Local energies of the spin-(1, ½) XYZ chain

Each cell n ∈ ℤ has spins aₙ and bₙ of lengths 1 and ½ (ħ = 1), and

H = Σₙ [−aˣₙbˣₙ − bˣₙaˣₙ₊₁ − 0.75 (aʸₙbʸₙ + bʸₙaʸₙ₊₁) − 0.2 (aᶻₙbᶻₙ + bᶻₙaᶻₙ₊₁)].

Bound the ground-state energy per cell, e, by Barta's inequality with Jastrow functions.

Bounds are rounded outwards (lower ones down, upper ones and ⟨H⟩ up), but a fraction's decimal after ≈ is rounded to the nearest. Gaps come from the printed bounds.

No off-diagonal element in the z basis is positive. The ground state is then nonnegative, so for any ψ > 0, e is an average of the local energy Hψ/ψ per cell over configurations, and at least its minimum. For spins of length s and z component m, put ψ = φ Π √binomial(2s, s + m). A step from m to m ± 1 then contributes s ∓ m in place of a square root. A pattern lists the sites in the order a₁, b₁, a₂, … and repeats. In patterns, +, 0 and − are m = 1, 0 and −1.

For φ = 1 the local energy is −0.45 on +↑, −1.55 on +↓, −1 on 0↑, −0.725 on +↑0↑ and −1.275 on +↓0↓, and a search of all patterns finds nothing lower than −1.55.

For φ = Πₙ u^((aᶻₙ)²), lowering aᶻₙ and lowering bᶻₙ multiplies φ by u^(−2aᶻₙ + 1); lowering aᶻₙ and raising bᶻₙ, by u^(−2aᶻₙ + 1); lowering bᶻₙ and lowering aᶻₙ₊₁, by u^(−2aᶻₙ₊₁ + 1); lowering bᶻₙ and raising aᶻₙ₊₁, by u^(2aᶻₙ₊₁ + 1) (with the values before the move).

pattern | local energy | at u = 16/13
+↑ | −0.2 − 0.25u⁻¹ | −0.4031
+↓ | 0.2 − 1.75u⁻¹ | −1.2219
0↑ | −u | −1.2308
+↑+↓ | −u⁻¹ | −0.8125
+↓0↓ | 0.1 − 0.875u⁻¹ − 0.5u | −1.2263

Each piece of the local energy depends on at most two consecutive spins, so a configuration is a path through overlapping words, and the lowest is a cycle. The table shows a few, including the lowest from a search of them all, the pattern 0↑, so e ≥ −16/13 ≈ −1.2308.

For φ = Πₙ u^(2 (aᶻₙbᶻₙ + bᶻₙaᶻₙ₊₁)), lowering aᶻₙ and lowering bᶻₙ multiplies φ by u^(−2bᶻₙ₋₁ − 2aᶻₙ − 2aᶻₙ₊₁ + 1); lowering aᶻₙ and raising bᶻₙ, by u^(−2bᶻₙ₋₁ + 2aᶻₙ + 2aᶻₙ₊₁ − 1); lowering bᶻₙ and lowering aᶻₙ₊₁, by u^(−2aᶻₙ − 2aᶻₙ₊₁ − 2bᶻₙ₊₁ + 1); lowering bᶻₙ and raising aᶻₙ₊₁, by u^(−2aᶻₙ − 2aᶻₙ₊₁ + 2bᶻₙ₊₁ − 1).

pattern | local energy | at u = 12/13
+↑ | −0.2 − 0.25u⁻⁴ | −0.5443
+↓ | 0.2 − 1.75u⁴ | −1.0705
0↑ | −1 | −1.0000
+↑+↓ | −0.125u⁻² − 0.875u² | −0.8923
+↑0↓ | −0.75 − 0.21875u⁻⁴ − 0.03125u⁴ | −1.0740
+↑−↓ | −0.875u⁻² − 0.125u² | −1.13342
+↓0↑−↑0↓ | −0.3375 − 0.875u² − 0.0625u⁴ | −1.1284

With words of four spins, the search finds no cycle below the pattern +↑−↓, so e ≥ −1.1335.

A matrix-product state of bond dimension 16 gives e ≤ −1.0445. Each row below optimizes one factor for every product of z components of its type and of even degree. Distances count places in the order above. The factors printed above were simplified, so a row of the same type can do better. A gap is the distance to −1.0445 as a fraction of |e| ≈ 1.0445.

products | factors | e ≥ | gap | some lowest patterns | ⟨H⟩ in ψ | time
one site | 1 | −1.227 | 17% | 0↓, −↑ | −0.979 | 0.01 s
pairs, distance ≤ 1 | 3 | −1.131 | 8.3% | +↑−↓, +↓−↑, 0↑0↓ | −1.029 | 0.01 s
pairs, distance ≤ 2 | 5 | −1.090 | 4.4% | +↑−↓, +↓0↓, +↓−↑ | −1.0400 | 0.04 s
pairs, distance ≤ 3 | 7 | −1.070 | 2.4% | +↓0↑−↑0↓, 0↑0↑0↓0↓, +↑0↓−↑+↑0↓−↓ | −1.0427 | 0.06 s
pairs, distance ≤ 4 | 9 | −1.066 | 2.1% | +↓+↓−↓, +↓0↑0↓, +↑0↓−↓0↑ | −1.0433 | 0.2 s
degree ≤ 4, distance ≤ 2 | 9 | −1.087 | 4.1% | +↑−↓, +↓0↓, +↓−↑ | −1.0413 | 0.04 s
degree ≤ 4, distance ≤ 3 | 19 | −1.067 | 2.2% | +↑, 0↑0↓, +↑+↑−↓−↓ | −1.0432 | 0.2 s

So local energies and that state give −1.066 ≤ e ≤ −1.0445. The lower bound comes from the optimized factors of the row “pairs, distance ≤ 4”, by a separate certificate that is not printed. For comparison, locally translation-invariant density matrices on six spins give e ≥ −1.0461 (0.3 s), a gap of 0.0016, which is 13 times narrower than the 0.0215 of local energies. Altogether, with those density matrices, −1.0461 ≤ e ≤ −1.0445.